Weighted cluster bounds for the spinless t–V model on the strained honeycomb lattice at n = 1/3

Spinless fermions move on an infinite two-dimensional lattice with sites A and B in each cell. Each cell's bonds, with the far end's cell offset in brackets, are of two types:
  α (zigzag chains): B–A(1,0), B–A(0,1), with t = 1
  β (between chains): A–B, with t = 1.4
Each site has three bonds.

  H = Σ_bonds [−t T_ij + V n_i n_j],

with T_ij = c†_i c_j + h.c. and n_i = c†_i c_i. Here V = 4. There are n = 1/3 fermions per site, or 2/3 per cell, and e is the ground-state energy per site. How well do clusters of 2 to 14 sites bound e from below?

Bounds are rounded outwards (lower ones down, upper ones up). Unless stated otherwise, gaps and percentages come from the printed numbers.

Single bonds. Sharing each site's terms equally among its bonds writes H − μ Σ n_i, with μ = −3, as a sum of two-site operators h.
  α, 2 per cell: h = −T_12 + 4 n_1 n_2 + (n_1 + n_2). With N = 0 to 2 fermions the lowest levels are 0, 0 and 6.
  β, 1 per cell: h = −1.4 T_12 + 4 n_1 n_2 + (n_1 + n_2). The levels are 0, −0.4 and 6.
A cell has ⟨Σ n_i⟩ = 2/3, so e ≥ [2 × (0) − 0.4 − 3 × 2/3]/2 = −1.2000.

Upper bounds come from trial states. Uncorrelated sites, filled at random, have energy 2/3. A Hartree–Fock state in a tripled cell (densities that differ by up to 0.60 on equivalent sites) gives e ≤ −0.4660. Separate strips holding 8/9 of the bonds, in matrix-product states of bond dimension 120, give e ≤ −0.4675. A gap is the distance from a lower bound to −0.4675, relative to the energy 2/3 + 0.4675 ≈ 1.1342 gained over the uncorrelated sites.

Anderson's clusters. Averaging a ground state over the lattice's symmetries keeps its energy and gives equivalent terms equal means. All sites are equivalent. So if a cluster operator h has the same total coefficient, for each type of term, as one cell of H − μ Σ n_i, then 2e − (2/3)μ = ⟨h⟩, which is at least the lowest level λ of h over all sectors of particle number. Each bound has its own best μ, and a cluster's means refer to a mixture of the lowest states of h with the right density. The table gives the lower bound on e when each total is shared equally, and when the shares are optimized. Sites are named by position, so B10 is site B of cell (1,0).
row | sites | shape | bonds | largest sector | equal weights | optimized | gap | seconds
(a) | A00 B00 A01 | path | 1α 1β | 3 | −1.2207 | −1.1334 | 59% | <0.1
(b) | A00 B00 A01 B01 | path | 1α 2β | 6 | −1.0296 | −0.9556 | 43% | <0.1
(c) | A00 B00 A01 A10 | star | 2α 1β | 6 | −0.8682 | −0.8374 | 33% | <0.1
(d) | A01 B01 A10 B10 A11 | path | 2α 2β | 10 | −0.9016 | −0.8969 | 38% | <0.1
(e) | A00 B00 A01 B01 A10 | tree | 2α 2β | 10 | −0.8394 | −0.7719 | 27% | <0.1
(f) | B00 A01 B01 A10 B10 A11 | 6-ring | 4α 2β | 20 | −0.8482 | −0.7737 | 27% | <0.1
(g) | A01 B01 A02 B10 A11 B11 | tree | 3α 2β | 20 | −0.8330 | −0.7137 | 22% | <0.1
(h) | A00 B00 A01 B01 A10 B10 A11 | 6-ring, one dangling site | 4α 3β | 35 | −0.7498 | −0.7119 | 22% | 0.1
(i) | A01 B01 A02 B02 B10 A11 B11 | tree | 3α 3β | 35 | −0.7995 | −0.7079 | 21% | 0.1
(j) | A00 B00 A01 B01 A10 B10 A11 B11 | 6-ring, two dangling sites | 4α 4β | 70 | −0.7103 | −0.6906 | 20% | 0.1
(k) | A01 B01 A02 A10 B10 A11 B11 A20 | tree | 4α 3β | 70 | −0.7973 | −0.6824 | 19% | 0.1
(l) | A01 B01 A02 B02 A10 B10 A11 B11 A12 | 6-ring, three dangling sites | 5α 4β | 126 | −0.7981 | −0.6768 | 18% | 0.4
(m) | A00 B00 A01 B01 A02 A10 B10 A11 B11 | 6-ring, three dangling sites | 5α 4β | 126 | −0.7444 | −0.6712 | 18% | 0.3
(n) | B00 A01 B01 A02 B02 A10 B10 A11 B11 A12 | two 6-rings | 7α 4β | 252 | −0.7202 | −0.6528 | 16% | 0.3
(o) | A01 B01 A02 B02 B10 A11 B11 A12 B12 A21 | 6-ring, four dangling sites | 6α 4β | 252 | −0.7117 | −0.6472 | 16% | 0.4
(p) | A00 B00 A01 B01 A02 B02 A10 B10 A11 B11 A12 B12 | two 6-rings, two dangling sites | 7α 6β | 924 | −0.7177 | −0.6446 | 16% | 0.9
(q) | B02 A11 B11 A12 B12 A13 B20 A21 B21 A22 B22 A31 | 6-ring, six dangling sites | 8α 4β | 924 | −0.7088 | −0.6192 | 13% | 0.8
(r) | A01 B01 A02 B02 B10 A11 B11 A12 B12 A20 B20 A21 B21 A22 | three 6-rings, one dangling site | 10α 6β | 3432 | −0.6767 | −0.6105 | 13% | 13
(s) | A02 B02 A03 A11 B11 A12 B12 A13 B20 A21 B21 A22 B22 A31 | 6-ring, eight dangling sites | 9α 5β | 3432 | −0.7339 | −0.6149 | 13% | 19
With equal weights (d), (f), (k), (l), (m), (n), (o), (p) and (s) each lose to some smaller cluster. Optimized, (m) with 9 sites beats every equal-weight row. At equal size, optimized (g) beats (f), (i) beats (h), (k) beats (j), (o) beats (n) and (q) beats (p) despite having fewer bonds.

Number the sites as listed, from 1. Row (a) has bonds α 23, β 12. Its optimized weights, at μ = 0, round to
  h = −2 T_23 − 1.4 T_12 + 8 n_2 n_3 + 4 n_1 n_2 − 0.87 n_1 + 1.14 n_2 − 0.27 n_3.
With 0, 1, 2, … fermions the lowest levels are about 0.00, −2.267, −1.96, 12.00. The proved minimum gives e ≥ −2.2667/2 ≥ −1.1334.

Row (e) has bonds α 23 25, β 12 34. Its optimized weights, at μ = 0.54, round to
  h = −1.28 T_23 − 0.72 T_25 − 0.98 T_12 − 0.42 T_34 + 4.14 n_2 n_3 + 3.86 n_2 n_5 + 1.79 n_1 n_2 + 2.21 n_3 n_4 − 0.29 n_1 + 0.14 n_2 − 0.24 n_3 − 0.08 n_4 − 0.61 n_5.
The levels are about 0.00, −1.903, −1.904, −1.908, 0.44, 10.92. The proved minimum gives e ≥ [−1.9078 + 0.54 × 2/3]/2 = −0.7739. A separate certificate, not shown, has less rounded coefficients, and its own minimum over all particle numbers gives −0.7719.

Row (g) has bonds α 23 25 45, β 12 56. Its optimized weights, at μ = 0.51, round to
  h = −0.37(T_23 + T_45)/2 − 1.63 T_25 − 1.4(T_12 + T_56)/2 + 6.4(n_2 n_3 + n_4 n_5)/2 + 1.6 n_2 n_5 + 4(n_1 n_2 + n_5 n_6)/2 − 0.24(n_1 + n_6)/2 + 0.38(n_2 + n_5)/2 − 1.16(n_3 + n_4)/2.
The levels are about 0.00, −1.766, −1.767, −1.768, −1.727, 2.28, 10.98. The proved minimum gives e ≥ [−1.7676 + 0.51 × 2/3]/2 = −0.7138. A separate certificate with less rounded coefficients gives −0.7137.

Row (m) has bonds α 23 26 45 48 78, β 12 34 67 89. In its certificate, at μ = 0.47, h is the sum over rows of the coefficient times the average of the operators.
operators | equal share | mean at equal shares (uncertified) | optimized coefficient, rounded
T_ij on α bonds, total −2:
  T_23 | 1/5 | 0.46 | −0.35
  T_26 | 1/5 | 0.51 | −0.31
  T_45 | 1/5 | 0.80 | −0.11
  T_48 | 1/5 | 0.21 | −0.83
  T_78 | 1/5 | 0.57 | −0.4
T_ij on β bonds, total −1.4:
  T_12 | 1/4 | 0.62 | −0.24
  T_34 | 1/4 | 0.25 | −0.52
  T_67 | 1/4 | 0.33 | −0.32
  T_89 | 1/4 | 0.59 | −0.32
n_i n_j on α bonds, total 8:
  n_2 n_3 | 1/5 | 0.01 | 1.5
  n_2 n_6 | 1/5 | 0.01 | 1.34
  n_4 n_5 | 1/5 | 0.01 | 1.52
  n_4 n_8 | 1/5 | 0.04 | 1.61
  n_7 n_8 | 1/5 | 0.01 | 2.03
n_i n_j on β bonds, total 4:
  n_1 n_2 | 1/4 | 0.001 | 0.17
  n_3 n_4 | 1/4 | 0.02 | 1.63
  n_6 n_7 | 1/4 | 0.02 | 0.91
  n_8 n_9 | 1/4 | 0.01 | 1.29
n_i, total −0.94:
  n_1 | 1/9 | 0.24 | −0.03
  n_2 | 1/9 | 0.46 | −0.11
  n_3 | 1/9 | 0.18 | −0.19
  n_4 | 1/9 | 0.31 | −0.02
  n_5 | 1/9 | 0.61 | −0.18
  n_6 | 1/9 | 0.22 | −0.06
  n_7 | 1/9 | 0.33 | −0.16
  n_8 | 1/9 | 0.33 | −0.04
  n_9 | 1/9 | 0.32 | −0.15
The levels are about 0.00, −1.17, −1.656, −1.656, −1.654, −1.53, −0.55, 2.09, 5.32, 11.06. The proved minimum gives e ≥ [−1.6560 + 0.47 × 2/3]/2 ≥ −0.6714. A separate certificate with less rounded coefficients gives −0.6712. Equal weights let ⟨T_45⟩ exceed ⟨T_48⟩ by 0.59, and the optimum brings both to about 0.43.

Reweighting (m) gains 0.0732, or 26% of its gap at equal weights. By the unrounded bounds of separate runs, reweighting only T_ij gives 92% of that gain, only n_i gives 45% and only n_i n_j gives 23%. Reweighting all but T_ij gives 75%, all but n_i gives 97% and all but n_i n_j gives 95%.

The gap 0.2037 of (m) splits among the terms of H by the difference of their uncertified means:
term | coefficient per site | mean in the bound | in the best trial state | part of the gap
T_ij on α bonds | −1 | 0.4259 | 0.3324 | 0.094
T_ij on β bonds | −0.7 | 0.4926 | 0.3462 | 0.102
n_i n_j on α bonds | 4 | 0.0181 | 0.0198 | 0.007
n_i n_j on β bonds | 2 | 0.0136 | 0.0140 | 0.001

Result: −0.6105 ≤ e ≤ −0.4675, a gap of 13%. The lower bound comes from row (r), by a separate certificate that is not shown.